One electron on the bare nuclei of C₄H₄N₂S (SMILES Sc1ncccn1)

The 11 nuclei of C₄H₄N₂S are fixed by this idealized Z-matrix, in bohr and degrees:
S1
C2 S1 3.35
N3 C2 2.55 S1 117
C4 N3 2.55 C2 116 S1 180
C5 C4 2.6 N3 123.5 C2 0
C6 C5 2.6 C4 115.5 N3 0
N7 C6 2.55 C5 123.5 C4 0
H8 S1 2.55 C2 93.5 N3 0
H9 C4 2.05 N3 115.5 C2 180
H10 C5 2.05 C4 122.5 N3 180
H11 C6 2.05 C5 121 C4 180
One nonrelativistic electron in ℝ³ has H = −½Δ − Σ Zᵢ/rᵢ in atomic units. We enclose the deepest levels of this ion, C₄H₄N₂S⁵⁷⁺.

Bounds are rounded outwards (lower ones down, upper ones up). Percentages come from the printed numbers.

Near a nucleus Z, the other 10 attract by Φ + U₁ + U₂ + …, where the multipole Uₗ has the angular mean square (Mₗrˡ)²/(2l+1), so M₁ is the field. Its 1s level should be near e = −Z²/2 − Φ. Distances are shown rounded, but all sums use them unrounded.
S1: Φ = 6/3.35 + 2×7/5.05 + 2×6/7.40 + 6/8.45 + 1/2.55 + 2×1/8.95 + 1/10.5 ≈ 7.606, so e ≈ −135.606. The fields, 0.53 from C2, 0.27 from N3, 0.27 from N7, 0.15 from H8 and 6 more, combine to M₁ = 1.35; M₂ = 0.255 and M₃ = 0.068.

Cutting space into disjoint balls and their exterior, with Neumann conditions, lowers every level. For a nucleus alone in a ball of radius d, the slopes of hydrogen's regular s and p solutions at Zd give floors, in units of Z²: S (d = 0.9) has its first two levels above −0.501×256 and −0.127×256; N (d = 0.7) has no level under −0.508×49; C (d = 0.7) has no level under −0.522×36; H (d = 0.6) has no level under −2.557. In S1's ball the others attract by at most Σ Z/(distance − 0.9) ≈ 6/2.45 + 2×7/4.15 + 2×6/6.50 + 6/7.55 + 1/1.65 + 2×1/8.05 + 1/9.60, which rounds up to 9.5. The exterior's potential is harmonic, so it is lowest on some ball's surface. For each ball, here are that attraction, the floors under its first two levels, and the floor under the potential on its surface.
ball | others | first | second | surface
S1 | 9.5 | −137.8 | −42.1 | −27.3
C2 | 19.2 | −38.0 | – | −27.8
N3 | 15.9 | −40.8 | – | −25.9
C4, C6 | 15.6 | −34.4 | – | −24.2
C5 | 14.9 | −33.7 | – | −23.5
N7 | 15.8 | −40.7 | – | −25.8
H8 (the worst H) | 15.4 | −18.0 | – | −17.1
So at most one level lies under ρ = −42.1, set by S1's second level, and the ground energy is at least −137.8, against −1682 for the united atom. The balls tried give no ρ a full hartree above the 1s levels of C and N, so those aren't enclosed.

With that count, Temple's lower bound lies about σ²/(−42.1 − e) under the energy of a trial function with variance σ². A plain 1s has σ² ≈ M₁²/Z² + 9M₂²/2Z⁴ + 45M₃²/Z⁶. The factor 1 + Σ Uₗ(1/(lZ²) + r/((l+1)Z)), over l ≤ L, cancels those multipoles and gains about 9M₁²/4Z⁴ + 15M₂²/2Z⁶ + 525M₃²/8Z⁸.
S1: σ² ≈ 1.35²/256 + 0.255²/14564 + 0.068²/372827 ≈ 0.0071, and with every remainder bounded it is at most 0.0072, costing 0.0072/93.5 = 7.7×10⁻⁵. Polarizing gains 6.3×10⁻⁵ + 2.9×10⁻⁸ + 7.1×10⁻¹¹, and leaves σ² ≤ 5.0×10⁻⁶, 4.3×10⁻⁸, 2.9×10⁻⁸ for L = 1, 2, 3.

Temple's and Ritz's bounds take 90 ms of interval arithmetic. The table has the level's enclosure without polarization, its widths before rounding as L grows, and the best enclosure.
level | near | L=0 | widths at L=1, 2, 3 | best | width/Φ
1 | S1 | [−135.605951, −135.605873] | 5×10⁻⁸, 4×10⁻¹⁰, 3×10⁻¹⁰ | [−135.605936276, −135.605936275] | 1×10⁻⁸%

To more digits S1's e is in [−135.6058737, −135.6058736], so level 1 lies between 6.25×10⁻⁵ and 6.27×10⁻⁵ below it. The balls' −137.8 was 1.6% too low.